The best shape of cluster for the pair-hopping model on the square bilayer at n = 1

Spin-½ electrons move on an infinite two-dimensional lattice with sites A and B in each cell. Each cell's bonds, with the far end's cell offset in brackets, are of two types:
  α: A–A(1,0), B–B(1,0), A–A(0,1), B–B(0,1), with t = 1, W = −1
  β (between the layers): A–B, with t = 0.5, W = −0.25
Each site has five bonds.

  H = Σ_bonds [−t T_ij − W P_ij] + Σ_sites (U/2) q_i²,

with T_ij = Σ_σ (c†_iσ c_jσ + h.c.), q_i = n_i − 1 and P_ij = c†_i↑ c†_i↓ c_j↓ c_j↑ + h.c. Here U = 2. There is n = 1 electron per site, and e is the ground-state energy per site.

Which of these clusters of four sites gives the highest lower bound on e? Sites are named by position, so B10 is site B of cell (1,0).
  (a) A00 B00 A01 A11
  (b) A00 B00 A01 A10
  (c) A00 B00 A01 B10
  (d) A00 B00 A01 B01

Bounds are rounded outwards (lower ones down, upper ones up), and a tiny safety margin can shift even round values. Gaps come from the printed numbers.

Averaging a ground state over the lattice's symmetries keeps its energy and gives equivalent terms equal means. All sites are equivalent. So if a cluster operator h has the same total coefficient, for each type of term, as one cell of H, then 2e = ⟨h⟩, which is at least the lowest level λ of h over all sectors of particle number and Sᶻ. Particle–hole symmetry makes a chemical potential unnecessary. A cluster's means refer to the lowest state of h, or to a mixture if there are several. A cell has four α bonds and one β bond, so with the sites numbered as listed, equal weights are:
cluster | bonds | shape | weight of a bond (α, β) | of a site
(a) | α 13 34, β 12 | path | 2, 1 | 1/2
(b) | α 13 14, β 12 | star | 2, 1 | 1/2
(c) | α 13 24, β 12 | path | 2, 1 | 1/2
(d) | α 13 24, β 12 34 | 4-ring | 2, 1/2 | 1/2

Upper bounds come from trial states. Uncorrelated sites, filled at random so as to minimize just the on-site terms, have energy 0. A Hartree–Fock state in a doubled cell (local spins up to 0.21, hardly any net spin) gives e ≤ −1.0467. Separate strips holding 4/5 of the bonds, in matrix-product states of bond dimension 50, give e ≤ −0.8506. A gap is the distance from a lower bound to −1.0467, relative to the energy 1.0467 gained over the uncorrelated sites.

N lists the particle numbers in one optimal mixture, with uncertified probabilities.
cluster | equal weights | optimized weights | gap | N | seconds
(a) | −2.3476 | −2.3234 | 122% | 4 | <0.1
(b) | −2.1614 | −2.0730 | 98% | 4 | <0.1
(c) | −2.8173 | −2.8164 | 169% | 4 | <0.1
(d) | −2.7735 | −2.7735 | 165% | 4 | <0.1

Cluster (b) is best either way. More bonds do not settle it: (d) has 4, against 3 in (b). Reweighting helps (b) most, by 0.0884.

The weights of (c) round to
  h = −4(T_13 + T_24)/2 − 0.5 T_12 + 4(P_13 + P_24)/2 + 0.25 P_12 + 1.85(q_1² + q_2²)/2 + 0.15(q_3² + q_4²)/2.
With 0, 1, 2, … electrons the lowest levels are about 2.00, −0.86, −3.32, −4.61, −5.633, −4.61, −3.32, −0.86, 2.00. The proved minimum gives e ≥ −5.6327/2 ≥ −2.8164.

The weights of (a) round to
  h = −2.25 T_13 − 1.75 T_34 − 0.5 T_12 + 2.13 P_13 + 1.87 P_34 + 0.25 P_12 + 0.74 q_1² + 0.18 q_2² + 0.82 q_3² + 0.26 q_4².
The levels are about 2.00, −1.58, −3.99, −4.40, −4.647, −4.40, −3.99, −1.58, 2.00. The proved minimum gives e ≥ −4.6468/2 = −2.3234.

For (b), h is the sum over rows of the coefficient times the average of the operators.
operators | equal share | mean at equal shares (uncertified) | optimized coefficient, rounded
q_i², total 2:
  q_1² | 1/4 | 0.38 | 1.22
  q_2² | 1/4 | 0.04 | 0.02
  q_3², q_4² | 1/2 | 0.29 | 0.76
The terms that leave no choice add −4(T_13 + T_14)/2 − 0.5 T_12 + 4(P_13 + P_14)/2 + 0.25 P_12.
The levels are about 2.00, −1.70, −4.09, −4.123, −4.146, −4.123, −4.09, −1.70, 2.00. The proved minimum gives e ≥ −4.1460/2 = −2.0730. Equal weights let ⟨q_1²⟩ exceed ⟨q_2²⟩ by 0.34, and the optimum brings both to about 0.38.

The gap 1.0263 of (b) splits among the terms of H by the difference of their uncertified means:
term | coefficient per site | mean in the bound | in the best trial state | part of the gap
T_ij on α bonds | −2 | 1.3007 | 0.7433 | 1.1148
T_ij on β bonds | −0.25 | 0.4594 | 0.4508 | 0.0022
q_i² | 1 | 0.3815 | 0.4112 | 0.0297
P_ij on α bonds | 2 | 0.1332 | 0.0691 | −0.1282
P_ij on β bonds | 0.125 | −0.0366 | 0.0254 | 0.0078

Two shapes can share H, each adding its own λ. Pairing (b) with (a), (c) or (d) gains nothing at this precision.

Result: −2.0730 ≤ e ≤ −1.0467, a gap of 98%. The lower bound comes from cluster (b), as worked above.

With U and W set to zero, the optimized bounds become (a) −3.1820, (b) −2.8723, (c) −4.0312 and (d) −4.0001, so the lead is unchanged.